Spin conditions in density-matrix bounds: MgOH, (7e, 8o)

The model geometry is linear, with these bond lengths in Å: Mg–O 1.77; O–H 0.95. H is the Coulomb Hamiltonian of 7 electrons in the 8 natural orbitals of a ²A₁ CASSCF/cc-pVDZ solution, with 7 inner orbitals (5 a₁, 1 b₁, 1 b₂) kept full. This finite model is defined by its integrals in double precision, and its lower bounds say nothing about the continuum.

Orbitals (C2v labels; main atomic weights; outer means beyond the valence shells):
1 (b₁), 2 (b₂): O 2pπ
3 (a₁): σ(O–H); O 2p 65%, H 1s 29%
4 (a₁): σ on Mg; Mg 3s 79%, Mg 3p 18%
5 (a₁): σ*(O–H); H 1s 59%, O 2p 23%
6 (b₁), 7 (b₂): outer O pπ
8 (a₁): outer σ

The determinant Φ with occupations |22210000⟩ and unpaired spins up lies at −275.0785 hartree. E is H's lowest doublet eigenvalue, in millihartree (mEh) from there, and −E will be called the correlation energy. How much does each way of imposing the spin tighten the lower bound, and can the bounds order the doublet and the quartet of this H?

Energy bounds are rounded outwards (lower ones down, upper ones up). The gaps and percentages that follow come from the printed numbers.

⟨H⟩ is linear in the one- and two-electron density matrices (the moments), so its minimum under conditions that every state obeys is a lower bound, here certified in interval arithmetic. The minimizing moments are called the optimum. With annihilators a, occupations n = a†a and their total N, ⟨B†B⟩ ≥ 0 for any linear combination B of monomials aa (D), a†a† (Q) or a†a (G). For aaa (T1) or a†aa (T2), the three-electron terms cancel in ⟨B†B + BB†⟩ ≥ 0. T2′ is ⟨B†B + CC†⟩ ≥ 0, where C is of type a†aa and B adds single annihilators to it.

Full CI (616 ²A₁ functions) gives a state Ψ with the leading weights |22210000⟩ 0.966, |11210110⟩ 0.0069, |22012000⟩ 0.0062, |12111100⟩ 0.0046, |21111010⟩ 0.0046, |02210200⟩ 0.0042 and occupations 1.978, 1.978, 1.974, 1.000, 0.023, 0.021, 0.021, 0.004. Ψ proves E ≤ −96.330 and is numerically exact, so a lower bound's gap to that is its own slack. The lowest quartet (⁴B₁, led by |12211000⟩ 0.959, |12111001⟩ 0.0085) is at most 634.776 and the lowest sextet (⁶B₂, led by |11211100⟩ 0.973, |11111101⟩ 0.0072) is at most 1409.4.

With only ⟨X(N − 7)⟩ = 0, for X = 1 or a†a, every spin is admitted. ⟨X(S_z − 1/2)⟩ = 0 admits every S ≥ 1/2. ⟨S²⟩ = 3/4 can also be put on spin-averaged moments. One can also fix ⟨S²⟩ together with any S_z of the doublet. In the top component, S_z = 1/2, which is Ψ's and has 4 ↑ and 3 ↓ electrons, ⟨S₋S₊⟩ = 3/4 − 1/2×3/2 = 0, so ⟨XS₊⟩ = 0 as well.

Lower bounds on E, with gaps over the correlation energy (– was not run):
imposed | moments | DQG | DQG+T1 | DQG+T1+T2′ | seconds | ⟨S²⟩ at DQG
no spin | 352 | −101.59 (5.5%) | −99.14 (2.9%) | −96.578 (0.26%) | 0.1/0.2/2.0 | 0.76
S², averaged | 352 | −101.59 (5.5%) | −99.06 (2.8%) | −96.576 (0.26%) | 0.1/0.5/1.7 | 0.75
S_z = 1/2 alone | 876 | −100.49 (4.3%) | −98.50 (2.3%) | – | 0.5/1.1 | 0.75
S², S_z = 1/2, S₊ | 876 | −100.40 (4.2%) | −98.47 (2.2%) | −96.552 (0.23%) | 0.6/1.1/7.8 | 0.75

The top component closes 23% of the averaged DQG gap.

Even in the top component, the DQG optimum violates T1, for example on orbitals 3 [σ(O–H)], 5 [σ*(O–H)] and 8 [outer σ]. For B = a₈↑a₅↑a₃↑ (braces are anticommutators), {B†, B} = n₃↑n₅↑n₈↑ + (1−n₃↑)(1−n₅↑)(1−n₈↑) = 1 − n₃↑ − n₅↑ − n₈↑ + n₃↑n₅↑ + n₃↑n₈↑ + n₅↑n₈↑ has the mean 0.0003 in Ψ, but −0.0006 in that optimum. Alone, this inequality gives E ≥ −100.33, closing 1.7% of the gap.

There too, the DQG optimum violates T2, for example on orbitals 1 [O 2pπ] and 4 [σ on Mg]. For B = a†₁↑a₄↓a₄↑, {B†, B} = (1−n₁↑)n₄↑n₄↓ + n₁↑(1−n₄↑)(1−n₄↓) = n₁↑ − n₁↑n₄↑ − n₁↑n₄↓ + n₄↑n₄↓ has the mean 0.0002 in Ψ, but −0.0004 in that optimum. Alone, this inequality gains next to nothing.

With averaged moments, the DQG optimum violates T1, for example on orbitals 4 [σ on Mg] and 6 [outer O pπ]. For B = a₆↑a₄↓a₄↑, {B†, B} = n₄↑n₄↓n₆↑ + (1−n₄↑)(1−n₄↓)(1−n₆↑) = 1 − n₄↑ − n₄↓ − n₆↑ + n₄↑n₄↓ + n₄↑n₆↑ + n₄↓n₆↑ has the rounded mean 0.000 in the averaged Ψ, but −0.003 in that optimum.

The quartet is bounded with averaged moments and ⟨S²⟩ = 15/4. With the top component's bounds and the two trial energies, that encloses its height above the doublet.
conditions | quartet ≥ | at least | at most
DQG | 347 | 347 − (−96.330) = 443.330 | 634.776 − (−100.40) = 735.176
DQG+T1 | 373 | 373 − (−96.330) = 469.330 | 634.776 − (−98.47) = 733.246
DQG+T1+T2′ | 377 | 377 − (−96.330) = 473.330 | 634.776 − (−96.552) = 731.328
DQG proves that the doublet is the lower of the two in these orbitals, and the last rung pins the splitting to a width of 257.998, or 35% of the trial energies' difference.